LiHe₂⁶⁺ as a scalene triangle: a lower bound from the local energy, built term by term

An electron moves around these fixed nuclei, with positions (x, y, z) in bohr:
  1: charge 3 at (−0.28, 0.13, 0)
  2: charge 2 at (0.15, −0.51, 0)
  3: charge 2 at (0.77, 0.06, 0)
E is the ground-state energy. In atomic units, without the constant repulsion between the nuclei, H = −∇²/2 + V, where V is the sum over the nuclei of −(charge)/(distance from the nucleus). Write Δ for ∇².
A variational calculation with many Gaussians gives E ≈ −9.533 (computed). The task is to prove a lower bound without a basis set.

Terms that are alike share a coefficient, and are written as sums:
  Σ is over all the nuclei
  Σ_A is over nucleus 1
  Σ_B is over nucleus 2
  Σ_C is over nucleus 3
  Σ_K is over the pair (1, 2), 0.77 apart
  Σ_L is over the pair (2, 3), 0.84 apart
  Σ_M is over the pair (1, 3), 1.1 apart
Inside a sum, a is the electron's distance from the first nucleus and b from the second. So |∇a| = 1 and Δa = 2/a, and c = ∇a·∇b is the cosine of the angle between the directions to the two nuclei. Also r² = x² + y² + z².

The local energy of φ = exp(−S) is
  W = Hφ/φ = V + ΔS/2 − |∇S|²/2.
For any state ψ, integration by parts gives ⟨ψ|H − W|ψ⟩ = ∫|∇ψ − ψ∇φ/φ|²/2 ≥ 0, so E ≥ inf W (Barta's inequality). Here S must be finite inside the region. It may have cusps, but no kink across a surface, which would add a delta function to W. W is concave in the coefficients of S, so optimizing them is a convex problem with one constraint for each configuration, and only a few constraints are active. Adding a multiple of f to S changes W at the rate Δf/2 − ∇S·∇f. It can raise the best bound by at most its coefficient times the sum of these rates, weighted by the active constraints' Lagrange multipliers. Limits are for ε → 0⁺. Where W diverges, the constraint is that its leading coefficient is not negative, and the rates are those of that coefficient. The rates use the printed coefficients. Multipliers and optimized values are only computed. The multipliers add up to 1, apart from those where W diverges, and negligible ones are left out. “Proved” means that W ≥ the bound was verified for all configurations by interval arithmetic on boxes, with 1/r as a coordinate far away, and with each pole bounded through its coefficient. Proved bounds are rounded down, and the gaps and their percentages come from the bounds and E as printed.

Start with S = α Σ_A(a) + β Σ_B(a) + γ Σ_C(a), a product of orbitals on all the nuclei. W's poles at the nuclei must not be negative, so α ≥ 3, β ≥ 2 and γ ≥ 2. But far away all the ∇a are parallel, so |∇S|² tends to at least 49, and the best bound is only −49/2. S needs each cusp only near its own nucleus.

Each new term comes from a scan of simple ones, with additive constants sized from the variational calculation. Every candidate in turn is added, with all the coefficients roughly optimized, and one is picked by how close its bound comes to the computed E, with a penalty for a long formula. The other candidates shown are sampled afterwards, favouring those that gain, but leaving out any that beat it or nearly tie. Pairs of the candidates shown are tried too, though some may be skipped. A pair is kept only if it looks clearly better than those tried that include the term picked and have no tiny coefficient. The search also tries dropping a term that it added earlier, or changing any additive constant in it. These tries are reported only when they are adopted.

Round 1. About 330 candidates are tried for a term δf, including these:
  f = Σ_L((a − b)⁴), Δf = Σ_L(8(a − b)³/a − 8(a − b)³/b + 24(1 − c)(a − b)²).
  f = ln(2 Σ_A(exp(−1.5a)) + Σ_B(exp(−1.5a)) + Σ_C(exp(−1.5a))).
  f = Σ_B(1/(0.05 + a²)), Δf = Σ_B(8a²/(0.05 + a²)³ − 6/(0.05 + a²)²).
  f = Σ_C(1/(0.05 + a²)), Δf = Σ_C(8a²/(0.05 + a²)³ − 6/(0.05 + a²)²).
  f = xy/(0.05 + r²), Δf = 8r²xy/(0.05 + r²)³ − 14xy/(0.05 + r²)².
  f = Σ_B(a²/(1 + a)), Δf = Σ_B(6/(1 + a) − 6a/(1 + a)² + 2a²/(1 + a)³).
With all the coefficients optimized again:
  f | best δ | bound
  Σ_L((a − b)⁴) | −0.44 | −17.4
  ln(2 Σ_A(exp(−1.5a)) + Σ_B(exp(−1.5a)) + Σ_C(exp(−1.5a))) | −2.8 | −9.9
  Σ_B(1/(0.05 + a²)) | no gain (meaning under about 1% of what is left to gain)
  Σ_C(1/(0.05 + a²)) | no gain
  xy/(0.05 + r²) | no gain
  Σ_B(a²/(1 + a)) | −0.91 | −19.7
Keep ln(2 Σ_A(exp(−1.5a)) + Σ_B(exp(−1.5a)) + Σ_C(exp(−1.5a))), so that S = α Σ_A(a) + β Σ_B(a) + γ Σ_C(a) + δ ln(2 Σ_A(exp(−1.5a)) + Σ_B(exp(−1.5a)) + Σ_C(exp(−1.5a))).
With δ = −2.74, γ = −0.1, β = −0.06 and α = −0.14, E ≥ −9.94 is proved, which leaves a gap of 0.41 to the computed E.
At the optimum, the active constraints are:
  (1) (−0.19, 0.156, 0.276), 0.29 from nucleus 1: multiplier 0.82
  (2) (0.18, −0.69, 0.06), 0.19 from nucleus 2: multiplier 0.18

Round 2. About 320 candidates are tried for a term ηf, including these:
  f = Σ_C(a²/(1 + a)), Δf = Σ_C(6/(1 + a) − 6a/(1 + a)² + 2a²/(1 + a)³).
  f = ln(Σ(1/(1 + a))), for which, with m for the sum, ∇m = Σ((−1/(1 + a)²)∇a), Δm = Σ(2/(1 + a)³ − 2/(a(1 + a)²)) and Δf = Δm/m − |∇m|²/m².
  f = ln(2 Σ_A(exp(−3a)) + Σ_B(exp(−3a)) + Σ_C(exp(−3a))).
  f = Σ_M((a − b)²/(a + b)²), Δf = Σ_M(4(a − b)/(a(a + b)²) − 4(a − b)/(b(a + b)²) + 4(1 − c)/(a + b)² − 4(a − b)²/(a(a + b)³) − 4(a − b)²/(b(a + b)³) + 12(1 + c)(a − b)²/(a + b)⁴).
  f = Σ_K((a − b)³), Δf = Σ_K(−6a²/b + 30a + 6b²/a − 30b − 12ac + 12bc).
  f = ln(Σ(1/(0.2 + a))), for which, with m for the sum, ∇m = Σ((−1/(0.2 + a)²)∇a), Δm = Σ(2/(0.2 + a)³ − 2/(a(0.2 + a)²)) and Δf = Δm/m − |∇m|²/m².
With all the coefficients optimized again:
  f | rates at (1), (2) | weighted sum | best η | bound
  Σ_C(a²/(1 + a)) | 0.35, −0.84 | 0.14 | 0.46 | −9.88
  ln(Σ(1/(1 + a))) | 0.17, 0.14 | 0.16 | 0.94 | −9.79
  ln(2 Σ_A(exp(−3a)) + Σ_B(exp(−3a)) + Σ_C(exp(−3a))) | −0.26, −2.2 | −0.61 | −0.16 | −9.85
  Σ_M((a − b)²/(a + b)²) | 1.7, 0.35 | 1.5 | 0.047 | −9.88
  Σ_K((a − b)³) | −1.6, −6.2 | −2.4 | −0.018 | −9.91
  ln(Σ(1/(0.2 + a))) | 1.4, 0.62 | 1.3 | 0.040 | −9.89
Keep ln(Σ(1/(1 + a))), so that S = α Σ_A(a) + β Σ_B(a) + γ Σ_C(a) + δ ln(2 Σ_A(exp(−1.5a)) + Σ_B(exp(−1.5a)) + Σ_C(exp(−1.5a))) + η ln(Σ(1/(1 + a))).
With η = 0.94, δ = −3.06, γ = −0.03, β = 0.05 and α = −0.183, E ≥ −9.8 is proved, which leaves a gap of 0.27.
At the optimum, the active constraints are:
  (1) (−0.17, 0.16, 0.33), 0.35 from nucleus 1: multiplier 0.99
  (2) (−1/ε, 0.2/ε, 0.1/ε), far away: multiplier 0.01
  (3) (0.15 + ε, −0.51, 0), on nucleus 2: εW → β − 0.785δ − 0.475η − 2 (to three digits), multiplier 0.7
  (4) (ε − 0.28, 0.13, 0), on nucleus 1: εW → α − 1.19δ − 0.487η − 3 (to three digits), multiplier 0.17

Round 3. About 310 candidates are tried for a term ζf, including these:
  f = Σ_A(a²/(1 + a)), Δf = Σ_A(6/(1 + a) − 6a/(1 + a)² + 2a²/(1 + a)³).
  f = Σ_L(a/(0.5 + b)), Δf = Σ_L(2/(a(0.5 + b)) − 2a/(b(0.5 + b)²) − 2c/(0.5 + b)² + 2a/(0.5 + b)³).
  f = ln(Σ_A(exp(−1.5a)) + 0.2 Σ_B(exp(−1.5a)) + Σ_C(exp(−1.5a))).
  f = x²/√(0.2 + r²), Δf = −7x²/((0.2 + r²)√(0.2 + r²)) + 3r²x²/((0.2 + r²)²√(0.2 + r²)) + 2/√(0.2 + r²).
  f = Σ_L(b/(1 + a)), Δf = Σ_L(2/(b(1 + a)) − 2b/(a(1 + a)²) − 2c/(1 + a)² + 2b/(1 + a)³).
With all the coefficients optimized again:
  f | rates at (1), (2), (3), (4) | weighted sum | best ζ | bound
  Σ_A(a²/(1 + a)) | 0.36, −4.4, 0, 0 | 0.31 | 0.064 | −9.783
  Σ_L(a/(0.5 + b)) | −0.46, 0, 0.75, 0 | 0.070 | no gain
  ln(Σ_A(exp(−1.5a)) + 0.2 Σ_B(exp(−1.5a)) + Σ_C(exp(−1.5a))) | 0.59, 6.6, −0.38, −1.2 | 0.18 | 0.55 | −9.713
  x²/√(0.2 + r²) | 1.5, −4.2, 0, 0 | 1.4 | 0.055 | −9.723
  Σ_L(b/(1 + a)) | 0.23, 0, −0.84, 0 | −0.36 | −0.081 | −9.776
Keep ln(Σ_A(exp(−1.5a)) + 0.2 Σ_B(exp(−1.5a)) + Σ_C(exp(−1.5a))), so that S = α Σ_A(a) + β Σ_B(a) + γ Σ_C(a) + δ ln(2 Σ_A(exp(−1.5a)) + Σ_B(exp(−1.5a)) + Σ_C(exp(−1.5a))) + η ln(Σ(1/(1 + a))) + ζ ln(Σ_A(exp(−1.5a)) + 0.2 Σ_B(exp(−1.5a)) + Σ_C(exp(−1.5a))).
With ζ = 0.6, η = 0.9, δ = −3.5, γ = 0.1, β = −0.05 and α = −0.01, E ≥ −9.723 is proved, which leaves a gap of 0.19.
At the optimum, the active constraints are:
  (1) (0.26, −0.34, 0.38), 0.43 from nucleus 2: multiplier 0.71
  (2) (−0.28, 0.04, 0.39), 0.40 from nucleus 1: multiplier 0.29
  (3) (ε − 0.28, 0.13, 0), on nucleus 1: εW → α − 1.19δ − 0.487η − 1.18ζ − 3 (to three digits), multiplier 0.87

Round 4. About 290 candidates are tried for a term κf, including these:
  f = Σ_K(ln(a² + b²)), Δf = Σ_K(12/(a² + b²) − 4a²/(a² + b²)² − 4b²/(a² + b²)² − 8abc/(a² + b²)²).
  f = ln(Σ(a)), for which, with m for the sum, ∇m = Σ((1)∇a), Δm = Σ(2/a) and Δf = Δm/m − |∇m|²/m².
  f = x²y²/(0.05 + r²)³, Δf = 2x²/(0.05 + r²)³ + 2y²/(0.05 + r²)³ − 66x²y²/(0.05 + r²)⁴ + 48r²x²y²/(0.05 + r²)⁵.
  f = Σ_M(ln(0.5 + ab)), Δf = Σ_M(2a/(b(0.5 + ab)) + 2b/(a(0.5 + ab)) + 2c/(0.5 + ab) − a²/(0.5 + ab)² − b²/(0.5 + ab)² − 2abc/(0.5 + ab)²).
With all the coefficients optimized again:
  f | rates at (1), (2), (3) | weighted sum | best κ | bound
  Σ_K(ln(a² + b²)) | −2.4, −2.5, 0 | −2.4 | −0.027 | −9.675
  ln(Σ(a)) | −0.72, −1.4, 0.55 | −0.44 | −0.086 | −9.686
  x²y²/(0.05 + r²)³ | 0.30, 3.5, 0 | 1.2 | 0.0018 | −9.711
  Σ_M(ln(0.5 + ab)) | −0.86, −1.7, 2.1 | 0.72 | 0.094 | −9.673
Keep Σ_M(ln(0.5 + ab)), so that S = α Σ_A(a) + β Σ_B(a) + γ Σ_C(a) + δ ln(2 Σ_A(exp(−1.5a)) + Σ_B(exp(−1.5a)) + Σ_C(exp(−1.5a))) + η ln(Σ(1/(1 + a))) + ζ ln(Σ_A(exp(−1.5a)) + 0.2 Σ_B(exp(−1.5a)) + Σ_C(exp(−1.5a))) + κ Σ_M(ln(0.5 + ab)).
With κ = 0.09, ζ = 0.75, η = 1.18, δ = −3.6, γ = 0.11, β = 0.02 and α = −0.009, E ≥ −9.677 is proved, which leaves a gap of 0.14.
At the optimum, the active constraints are:
  (1) (−0.302, 0.114, 0.296), 0.30 from nucleus 1: multiplier 0.7091
  (2) (0.3, −0.19, 0.19), 0.40 from nucleus 2: multiplier 0.26
  (3) (−0.7/ε, 0.7/ε, 0.1/ε), far away: multiplier 0.03
  (4) (−0.23, 0.17, 0), 0.064 from nucleus 1: multiplier 0.0009
  (5) (0.15 + ε, −0.51, 0), on nucleus 2: εW → β − 0.785δ − 0.475η − 0.376ζ − 2 (to three digits), multiplier 0.26
  (6) (0.77 + ε, 0.06, 0), on nucleus 3: εW → γ − 0.885δ − 0.493η − 1.19ζ + 2.1κ − 2 (to three digits), multiplier 0.11

Round 5. About 290 candidates are tried for a term νf, including these:
  f = y²/(0.5 + r²)², Δf = 2/(0.5 + r²)² − 28y²/(0.5 + r²)³ + 24r²y²/(0.5 + r²)⁴.
  f = ln(0.1 Σ_A(exp(−3a)) + Σ_B(exp(−3a)) + Σ_C(exp(−3a))).
  f = ln(0.1 Σ_A(exp(−4a)) + Σ_B(exp(−4a)) + Σ_C(exp(−4a))).
  f = x/(0.05 + r²), Δf = 8r²x/(0.05 + r²)³ − 10x/(0.05 + r²)².
With all the coefficients optimized again:
  f | rates at (1), (2), (3), (4), (5), (6) | weighted sum | best ν | bound
  y²/(0.5 + r²)² | 1.7, 1.2, 0, −1.2, 0, 0 | 1.5 | 0.012 | −9.660
  ln(0.1 Σ_A(exp(−3a)) + Σ_B(exp(−3a)) + Σ_C(exp(−3a))) | 2.9, −1.9, 13, −13, −2.8, −2.8 | 0.90 | 0.085 | −9.627
  ln(0.1 Σ_A(exp(−4a)) + Σ_B(exp(−4a)) + Σ_C(exp(−4a))) | 4.3, −1.3, 18, −25, −3.8, −3.9 | 1.8 | 0.041 | −9.628
  x/(0.05 + r²) | 0.31, −10, 0, 20, 0, 0 | −2.4 | −0.0015 | −9.671
Keep ln(0.1 Σ_A(exp(−3a)) + Σ_B(exp(−3a)) + Σ_C(exp(−3a))), so that S = α Σ_A(a) + β Σ_B(a) + γ Σ_C(a) + δ ln(2 Σ_A(exp(−1.5a)) + Σ_B(exp(−1.5a)) + Σ_C(exp(−1.5a))) + η ln(Σ(1/(1 + a))) + ζ ln(Σ_A(exp(−1.5a)) + 0.2 Σ_B(exp(−1.5a)) + Σ_C(exp(−1.5a))) + κ Σ_M(ln(0.5 + ab)) + ν ln(0.1 Σ_A(exp(−3a)) + Σ_B(exp(−3a)) + Σ_C(exp(−3a))).
With ν = 0.09, κ = 0.11, ζ = 0.75, η = 1.2, δ = −3.83, γ = 0.127, β = 0.095 and α = −0.204, E ≥ −9.63 is proved, which leaves a gap of 0.097.
At the optimum, the active constraints are:
  (1) (−0.28, −0.03, 0.4), 0.43 from nucleus 1: multiplier 0.82
  (2) (0.18, 0.11, 0), 0.46 from nucleus 1: multiplier 0.14
  (3) (−0.27, 0.17, 0), 0.041 from nucleus 1: multiplier 0.02
  (4) (0.72, 0.11, 0), 0.071 from nucleus 3: multiplier 0.02
  (5) (0.15 + ε, −0.51, 0), on nucleus 2: εW → β − 0.785δ − 0.475η − 0.376ζ − 2.75ν − 2 (to three digits), multiplier 0.28

Round 6. About 260 candidates are tried for a term τf, including these:
  f = ln(Σ_A(exp(−6a)) + Σ_B(exp(−6a)) + 0.03 Σ_C(exp(−6a))).
  f = Σ_K(ln(a + b)), Δf = Σ_K(2/(a(a + b)) + 2/(b(a + b)) − 2(1 + c)/(a + b)²).
  f = x/(0.2 + r²)², Δf = 24r²x/(0.2 + r²)⁴ − 20x/(0.2 + r²)³.
  f = √(0.5 + r²), Δf = 3/√(0.5 + r²) − r²/((0.5 + r²)√(0.5 + r²)).
  f = y²/(0.5 + r²)².
One more from the sample is left out, because its weighted sum of rates is unreliable.
With all the coefficients optimized again:
  f | rates at (1), (2), (3), (4), (5) | weighted sum | best τ | bound
  ln(Σ_A(exp(−6a)) + Σ_B(exp(−6a)) + 0.03 Σ_C(exp(−6a))) | 6.7, 3.6, −120, −44, −5.9 | 1.1 | 0.0046 | −9.625
  Σ_K(ln(a + b)) | −1.8, 0.35, 21, −0.29, 1.3 | −0.65 | −0.055 | −9.599
  x/(0.2 + r²)² | −3.5, −100, 36, 0.099, 0 | −16 | −0.00048 | −9.623
  √(0.5 + r²) | −0.13, 1.5, 1.2, 0.83, 0 | 0.14 | 0.18 | −9.608
  y²/(0.5 + r²)² | 1.8, 1.9, −1.7, 0.48, 0 | 1.7 | 0.0062 | −9.619
Keep Σ_K(ln(a + b)), so that S = α Σ_A(a) + β Σ_B(a) + γ Σ_C(a) + δ ln(2 Σ_A(exp(−1.5a)) + Σ_B(exp(−1.5a)) + Σ_C(exp(−1.5a))) + η ln(Σ(1/(1 + a))) + ζ ln(Σ_A(exp(−1.5a)) + 0.2 Σ_B(exp(−1.5a)) + Σ_C(exp(−1.5a))) + κ Σ_M(ln(0.5 + ab)) + ν ln(0.1 Σ_A(exp(−3a)) + Σ_B(exp(−3a)) + Σ_C(exp(−3a))) + τ Σ_K(ln(a + b)).
With τ = −0.055, ν = 0.08, κ = 0.1, ζ = 0.77, η = 1, δ = −3.746, γ = 0.116, β = 0.117 and α = −0.1, E ≥ −9.603 is proved, which leaves a gap of 0.070.

In all, S = −0.1 Σ_A(a) + 0.117 Σ_B(a) + 0.116 Σ_C(a) − 3.746 ln(2 Σ_A(exp(−1.5a)) + Σ_B(exp(−1.5a)) + Σ_C(exp(−1.5a))) + ln(Σ(1/(1 + a))) + 0.77 ln(Σ_A(exp(−1.5a)) + 0.2 Σ_B(exp(−1.5a)) + Σ_C(exp(−1.5a))) + 0.1 Σ_M(ln(0.5 + ab)) + 0.08 ln(0.1 Σ_A(exp(−3a)) + Σ_B(exp(−3a)) + Σ_C(exp(−3a))) − 0.055 Σ_K(ln(a + b))
gives E ≥ −9.603. The gap is 0.73% of the binding energy, −E.